Consistent marginals for a spin-(1, ½) Heisenberg strip with two sites, two triangles and two squares per cell

Each cell n ∈ ℤ has spins aₙ and bₙ of lengths 1 and ½ (ħ = 1), and

H = Σₙ [aₙ·bₙ + aₙ·aₙ₊₁ + 0.5 aₙ·bₙ₊₁ + bₙ·aₙ₊₂ + bₙ·bₙ₊₂].

Bound the ground-state energy per cell, e, by requiring a cluster's density matrix to look translation invariant.

Gaps and percentages come from the printed, rounded numbers, unless stated otherwise.

On the consecutive sites b₁, a₂, b₂, a₃, b₃ (written b₁…b₃), sharing each term equally among its copies gives

K = (1/2) (a₂·b₂ + a₃·b₃ + a₂·b₃) + a₂·a₃ + b₁·a₃ + b₁·b₃,

whose translates add up to H. The sectors of K begin at −3.26602 for total spin ½ (6 multiplets), −2.283 for 3/2 (7), −0.386 for 5/2 (4) and 2.5 for 7/2 (1). So e ≥ −3.267 (bounds are verified and rounded outwards). Averaged over translations, the true state has the same reduced density matrix (marginal) on b₁a₂b₂ and b₂a₃b₃, and minimizing ⟨K⟩ under that condition raises the bound to −2.75. To see what matters, each row below requires one more operator to have the same mean on all its copies in the cluster. Each was picked for its gain and simplicity, from up to 13 tried at that step.

operator | copies' means in the previous optimal density matrix | e ≥ | part of the full gain so far
aₙ·bₙ | −0.58, 0.47 | −2.823 | 86%
bₙ·aₙ₊₁ | 0.32, −0.23 | −2.75 | 100%

The multipliers of these conditions add terms that cancel between translates. Rounded, they give the certificate

K′ = −0.25 a₂·b₂ + 1.25 a₃·b₃ + a₂·a₃ + 0.5 a₂·b₃ + b₁·a₃ + b₁·b₃ + 0.25 b₁·a₂ − 0.25 b₂·a₃.

The sectors of K′ begin at −2.75 for total spin ½, −2.629 for 3/2, −0.655 for 5/2 and 2.5 for 7/2. So e ≥ −2.75.

On b₁…a₄, equal shares give −3.125, and equal marginals on b₁…a₃ and b₂…a₄ give −2.323.

operator | copies' means in the previous optimal density matrix | e ≥ | part of the full gain so far | lost if only this row is dropped (from unrounded values)
{aₙ·aₙ₊₁, aₙ₊₁·bₙ} (anticommutator) | −1.43, 0.66 | −2.641 | 60% | 0.2%
bₙ·aₙ₊₂ | 0.05, −0.71 | −2.558 | 71% | 8%
aₙ·bₙ | −0.35, 0.06 | −2.444 | 85% | 13%
bₙ·aₙ₊₁ | 0.46, 0.31, 0.23 | −2.381 | 93% | 10%
aₙ·aₙ₊₁ | −0.73, −1.24 | −2.339 | 98% | 0.9%
{bₙ·aₙ₊₂, aₙ₊₂·aₙ₊₁} (anticommutator) | 0.72, 1.10 | −2.331 | 99% | 1%

Rounded, the multipliers of these conditions give

K″ = a₃·b₃ + 0.6 a₂·a₃ + 0.4 a₃·a₄ + 0.5 a₂·b₃ + 0.9 b₁·a₃ + 0.1 b₂·a₄ + b₁·b₃ − 0.05 {a₂·a₃, a₃·b₂} + 0.05 {a₃·a₄, a₄·b₃} + 0.4 b₁·a₂ − 0.2 b₂·a₃ − 0.2 b₃·a₄ − 0.05 {b₁·a₃, a₃·a₂} + 0.05 {b₂·a₄, a₄·a₃}.

The lowest sectors of K″ begin at −2.347 for total spin ½, −2.303 for 3/2 and −2.209 for 5/2. So e ≥ −2.347. The last row's −2.331 uses the multipliers before rounding, and the full −2.323 uses all the conditions, in separate certificates.

Matrix-product states of bond dimension χ give e ≤ −1.897 (χ = 2), −2.107 (χ = 4), −2.168 (χ = 8), −2.182 (χ = 16) and −2.185 (χ = 32). The best product state found has −1.541, so the correlation energy is about 0.644. The table's three lower bounds impose no condition, equal means for the terms of H, and equal marginals. The gap from the third to −2.185 is given relative to the correlation energy.

best cluster tried of each length | states | no condition | terms of H | marginals | gap | time
b₁…b₃ | 72 | −3.267 | −2.823 | −2.75 | 88% | 0.3 s
b₁…a₄ | 216 | −3.125 | −2.425 | −2.323 | 21% | 0.07 s
b₁…b₄ | 432 | −2.696 | −2.313 | −2.277 | 14% | 0.1 s
a₁…b₄ | 1296 | −2.720 | −2.306 | −2.277 | 14% | 0.3 s
a₁…a₅ | 3888 | −2.670 | −2.275 | −2.214 | 4.5% | 5 s

Hence −2.214 ≤ e ≤ −2.185. The lower bound comes from the marginals on a₁…a₅, by a separate certificate that is not printed. On a₁…a₅, operators outside H close 68% of the gap left at −2.275.

uncertified mean | optimum on 5 spins | on 9 | trial state
aₙ·bₙ | 0.000 | −0.561 | −0.581
aₙ·aₙ₊₁ | −2.000 | −1.157 | −1.134
aₙ·bₙ₊₁ | 0.000 | 0.244 | 0.247
bₙ·aₙ₊₂ | 0.000 | −0.701 | −0.730
bₙ·bₙ₊₂ | −0.750 | 0.084 | 0.136
bₙ·aₙ₊₁ | 0.000 | 0.448 | 0.463

The optimum has entropy 1.00 bits on b₁…b₃ but 3.58 on b₁a₂b₂, a drop that no translation-invariant state can have. On a₁…a₅ the drop is 0.44 bits.

With coefficient g on O = aₙ·bₙ + aₙ·aₙ₊₁ + bₙ·aₙ₊₂ + bₙ·bₙ₊₂, equal marginals within a₁…b₄ and freshly optimized trial states with χ ≤ 16 give:

g | e ≥ | e ≤ | product state | gap | ⟨O⟩ at the optimum | in the trial state
0.25 | −0.742 | −0.688 | −0.493 | 28% | −1.374 | −1.142
0.5 | −1.171 | −1.078 | −0.787 | 32% | −2.187 | −1.971
1 | −2.277 | −2.182 | −1.541 | 15% | −2.227 | −2.310
1.5 | −3.437 | −3.344 | −2.399 | 9.8% | −2.447 | −2.334
2 | −4.660 | −4.513 | −3.268 | 12% | −2.448 | −2.339